Weighted clusters for the mixed-spin (1/2, 1) Heisenberg model on the two-sublattice square-octagon lattice, J = (−1, 0.5)

Spins 1/2 (A sites) and 1 (B sites) sit on the infinite square-octagon lattice (4.8²). Its 2D cell has eight sites (A1 to A4, B1 to B4), and B3(0,−1) is B3 shifted by (0,−1) cells. Each cell's twelve bonds form two symmetry classes:
class 1, J₁ = −1: A1–B3, A1–B4, A2–B1, A2–B2, A3–B1, A3–B2, A4–B3, A4–B4 (making squares)
class 2, J₂ = 0.5: A1–B1, A2–B3(0,−1), A3–B4(−1,0), A4–B2(1,1) (making dimers)
H = Σ J Sᵢ·Sⱼ counts each bond once, with ħ = 1. Bound the ground-state energy per site, e.

Bounds are rounded outwards (lower ones down, upper ones up), and a tiny safety margin can shift even round values. Gaps and percentages come from the printed numbers.

Let c₁, c₂ be the means of ⟨S·S⟩ over each class. Then e = −c₁ + 0.25 c₂. Adding angular momenta shows −c₁ ≥ −1/2 on a bond and c₂ ≥ −1 on a bond. Multiplying by 1 and 0.25 and summing gives e ≥ −0.7500.

Any state bounds e from above. These repeat a unit along the given cell vectors, perhaps with commuting or disjoint gates on top, so that interval arithmetic can evaluate them on the infinite lattice.
optimized unit | repeated by | e ≤
eight unentangled spins | (1,0) (0,1) | −0.625 + 10⁻⁶
eight spins with 12 commuting gates exp(−iθSᶻSᶻ), one a bond, in local axes | (1,0) (0,1) | −0.6441
two 12-site clusters | (1,1) (1,−2) | −0.6406
two 12-site clusters joined by five 3-site and three 2-site gates | (1,1) (1,−2) | −0.6478

For Anderson's cluster bound, spread one cell's total couplings, −8 for c₁ and 2 for c₂, over the matching terms in a cluster, to make an operator W. Averaged over its symmetry copies, ⟨W⟩ = 8e in the ground state, so e ≥ λ/8 for its lowest eigenvalue λ. The weights can be tuned, and other terms added with weights that cancel over equivalent places, since neither changes that average. These are six of 45 clusters tried with tuned weights, each the best trade-off of bound and simplicity in its size range, except V, picked as a weaker contrast:
I, A1 with one of its three neighbours and two further sites: A1, B1, A2, A3
II, a class-1 bond with its four neighbours: A1, B3, A4, B4, A2(0,1), B1
III, a class-1 bond with its four neighbours and two further sites: A1, B3, A4, B4, A2(0,1), B1, B2(0,1), B2(1,1)
IV, A1 with its three neighbours and six further sites: A1, B1, B3, B4, A4, B2(1,1), A2(0,1), A3(1,0), B2(1,0), B2(0,1)
V, a class-1 square with two of its four neighbours and four further sites: A1, B3, A4, B4, A2(0,1), A3(1,0), B1(1,0), B1(0,1), B2(1,0), B2(0,1)
VI, A1 with its three neighbours and eight further sites: A1, B1, B3, B4, A4, B2(1,1), A2, A3, A2(0,1), A3(1,0), B2(1,0), B2(0,1)

The table has certified lower bounds on e, with the number of free weights in brackets. The gap is from a row's best bound to the best trial state's energy, relative to that energy's magnitude, 0.6478.
cluster | sites | bonds by class | equal weights | tuned weights | added pair terms | added four-site terms | gap | seconds
I | 4 | 2+1 | −0.7030 | none free | none free | none free | 8.5% | <0.1
II | 6 | 4+2 | −0.6908 | −0.6833 (4) | −0.6823 (7) | −0.6823 (18) | 5.3% | 0.1
III | 8 | 5+3 | −0.6796 | −0.6765 (6) | −0.6764 (17) | −0.6763 (73) | 4.4% | 6
IV | 10 | 6+4 | −0.6695 | −0.6691 (4) | −0.6688 (11) | −0.6688 (59) | 3.2% | 3
V | 10 | 8+2 | −0.6803 | −0.6800 (1) | −0.6704 (3) | none free | 3.5% | 1
VI | 12 | 8+4 | −0.6696 | −0.6665 (5) | −0.6645 (17) | not run | 2.6% | 20
On VI, tuned weights close 14% of the gap from −0.6696 and added pair terms 9.2%.

Number the sites of IV from 1 to 10. Each row's terms share its weight evenly.
for | terms | equal weight | mean in a ground state of that W | tuned weight
c₁ | 1–3, 1–4 | −8/3 | 0.481 | −3
c₁ | 3–5, 4–5 | −8/3 | 0.481 | −3
c₁ | 7–10, 8–9 | −8/3 | 0.489 | −2
c₂ | 1–2 | 0.5 | −0.755 | 0.5
c₂ | 3–7, 4–8 | 1 | −0.731 | 1
c₂ | 5–6 | 0.5 | −0.755 | 0.5
Equal weights let c₁ be 0.481 on 3–5 but 0.489 on the equivalent 7–10. Tuning gives these two terms the weights −1.5 and −1.0, and both means become 0.484 in a mixture of the tuned W's lowest states. For total Sᶻ = 0, 1, 2, 3, 4, W's lowest levels are −5.3523, −5.3523, −5.3523, −5.1602, −4.8929, and no other sector goes below the least of them. With these rounded weights, interval Cholesky factorization proves W ≥ −5.3524, so e ≥ −0.6691.

That optimum still tells apart operators that the lattice makes equivalent. Added terms equalize the set below, the best of up to four tried, using two of the seven further free weights.
added terms | mean beforehand | weight
S·S on 2–3, 2–4 | −1.196 | −0.06
S·S on 3–6, 4–6 | −1.196 | −0.07
S·S on 3–10, 4–9 | −1.158 | 0.13
The six earlier weights are now −3.51, −3.52, −0.97, 0.59, 0.82, 0.59. With this rounding, W ≥ −5.3497, so e ≥ −0.6688, a gain of 0.0003.

The best lower bound is the table's entry for VI with added pair terms, whose certificate isn't printed. So −0.6645 ≤ e ≤ −0.6478, which is 0.0228 to 0.0395 below the unentangled state's −0.625. Quantum Monte Carlo on 800 sites at temperature 1/20 gives an uncertified −0.6524 ± 0.0001, 72% of the way from the lower bound to the upper.
uncertified mean | optimum of cluster VI | best trial state | difference × coefficient in e
c₁ | 0.4834 | 0.4811 | 0.0023
c₂ | −0.7240 | −0.6668 | 0.0143
The last column adds up to 0.0166, which differs from cluster VI's gap of 0.0167 owing to rounding.

Retuning cluster IV, without added terms, at other values of J₂ gives these bounds, beside its uncertified means:
J₂ | e ≥ | c₁ | c₂
−0.1 | −0.5251 | 0.50 | 0.50
0.1 | −0.5309 | 0.50 | −0.63
0.3 | −0.5973 | 0.49 | −0.69
0.7 | −0.7453 | 0.47 | −0.78
0.9 | −0.8251 | 0.46 | −0.82
1.3 | −0.9936 | 0.43 | −0.87
Used as a trial state at another J₂, the original ground state has energy e + (0.5 c₂)(J₂ − 0.5), which can't be below that row's bound. Since e ≤ −0.6478, J₂ = 1.3 gives c₂ ≥ (−0.9936 + 0.6478)/0.4 ≥ −0.865 and J₂ = 0.1 gives c₂ ≤ (−0.5309 + 0.6478)/(−0.2) ≤ −0.584.